Frustrating spins 1/2 and 5/2 on a butterfly with four outer sites

Sites 1, 2 have spin s = 5/2; sites 3…8 have spin s = 1/2. H = Σ J Sᵢ·Sⱼ over 13 bonds:
J = 1 on 1–3, 1–4, 2–3, 2–4, 3–5, 3–7, 4–6, 4–8
J = x on 1–2, 1–5, 1–6, 2–7, 2–8
As x rises from 0, bound the first point x* at which the ground state's total spin changes.

Bounds are rounded outwards (lower ones down, upper ones up), and the intercepts and slopes of the states' lines are rounded up. Percentages come from the printed bounds.

Write H = A + xB. For x ≤ 0, Lieb–Mattis applies to the sublattices {1,2,5,6,7,8} and {3,4}, of spins 2×5/2 + 4×1/2 = 7 and 2×1/2 = 1, so S = 6. Let E be the lowest energy with S = 6, and F that of the other 8 sectors. Certified diagonalization (<0.1 s) gives, at x = 0:
S | multiplets | energy ≥ | slope ⟨B⟩ ≤
2 | 62 | −5.001 | 0.251
3 | 63 | −5.590 | 3.203
4 | 57 | −6.117 | 6.157
5 | 42 | −6.572 | 8.689
6 | 22 | −6.991 | 11.195
7 | 7 | −0.923 | 11.215
8 | 1 | 5.999 | 11.251
The 2 sectors left out have energy ≥ −4.001.

Split B into solvable pieces, with S(…) summing spins:
  0.5 S₁·S(2,5,6) ≥ −0.5×(5/2)×(7/2 + 1) = −5.625; likewise S₂·S(1,7,8)
  0.5 S₁·S(5,6) ≥ −0.5×1×(5/2 + 1) = −1.75; likewise S₂·S(7,8)
Pairs in several pieces get their full J: 2×0.5 = 1 on 1–2, 1–5 (and pairs equivalent by symmetry). So B ≥ −2×5.625 − 2×1.75 = −14.75. By Weyl, F ≥ −6.572 − 14.75x while E's state at x = 0 gives E ≤ −6.99 + 11.195x, so x* ≥ 0.418/25.945 ≥ 0.0161.

E and F are concave, so they lie above their chords and below their states' lines ⟨A⟩ + x⟨B⟩. The spin holds while one of E's lines is under F's chords, and has changed once one of F's lines is under E's chords. A coarse scan first finds the spin changed at x = 0.5, so start there.
x = 0.5: E ≥ −1.401 with line −6.979 + 11.158x, and F ≥ −8.742 (S = 0) with line −2.206 − 13.069x.
  −6.99 + 11.195x minus F's chord is −0.418 at 0 and 7.3495 at 0.5, so x* ≥ 0.5×0.418/7.7675 ≥ 0.026.
  S = 5's line from x = 0, −6.571 + 8.689x, minus E's chord is 0.42 at 0 and −0.8255 at 0.5, so x* ≤ 0.5×0.42/1.2455 ≤ 0.17.
x = 0.1: E ≥ −5.871 with line −6.989 + 11.19x, and F ≥ −5.72 (S = 5) with line −6.351 + 6.313x.
  [0, 0.1] is safe: at worst, at 0.1, −5.870 < −5.720.
  −6.99 + 11.195x minus F's chord is −0.1505 at 0.1 and 7.3495 at 0.5, so x* ≥ 0.1 + 0.4×0.1505/7.5 ≥ 0.108.
  −6.351 + 6.313x minus E's chord is 0.1513 at 0.1 and −1.7935 at 0.5, so x* ≤ 0.1 + 0.4×0.1513/1.9448 ≤ 0.132.
x = 0.14: E ≥ −5.4233 with line −6.9894 + 11.187x, and F ≥ −5.4872 (S = 5) with line −6.2469 + 5.4278x.
  −6.9894 + 11.187x minus F's chord is −0.1507 at 0.1 and 0.06398 at 0.14, so x* ≥ 0.1 + 0.04×0.1507/0.21468 ≥ 0.1280.
  −6.2469 + 5.4278x minus E's chord is 0.16688 at 0.1 and −0.063708 at 0.14, so x* ≤ 0.1 + 0.04×0.16688/0.230588 ≤ 0.1290.
x = 0.1285: E ≥ −5.552 with line −6.9895 + 11.1876x, and F ≥ −5.5506 (S = 5) with line −6.2728 + 5.621x.
  [0.1, 0.1285] is safe: at worst, at 0.1285, −5.5518 < −5.5506.
  −6.9895 + 11.1876x minus F's chord is −0.0012934 at 0.1285 and 0.063964 at 0.14, so x* ≥ 0.1285 + 0.0115×0.0012934/0.0652574 ≥ 0.1287.
  −6.2728 + 5.621x minus E's chord is 0.0014985 at 0.1285 and −0.06256 at 0.14, so x* ≤ 0.1285 + 0.0115×0.0014985/0.0640585 ≤ 0.1288.

So 0.1287 ≤ x* ≤ 0.1288. The width is 0.078% of the lower end, and Weyl's bound reached 13% of that end. To first order in x, S = 5 would cross at (−6.572 + 6.991)/(11.195 − 8.689) ≈ 0.167. Classical spins start to cant near 0.128. Further diagonalization finds a ground state with S = 5 at x = 0.13; S = 0 at x = 0.5, 1, 1.5, 2, 3, 5 and 10.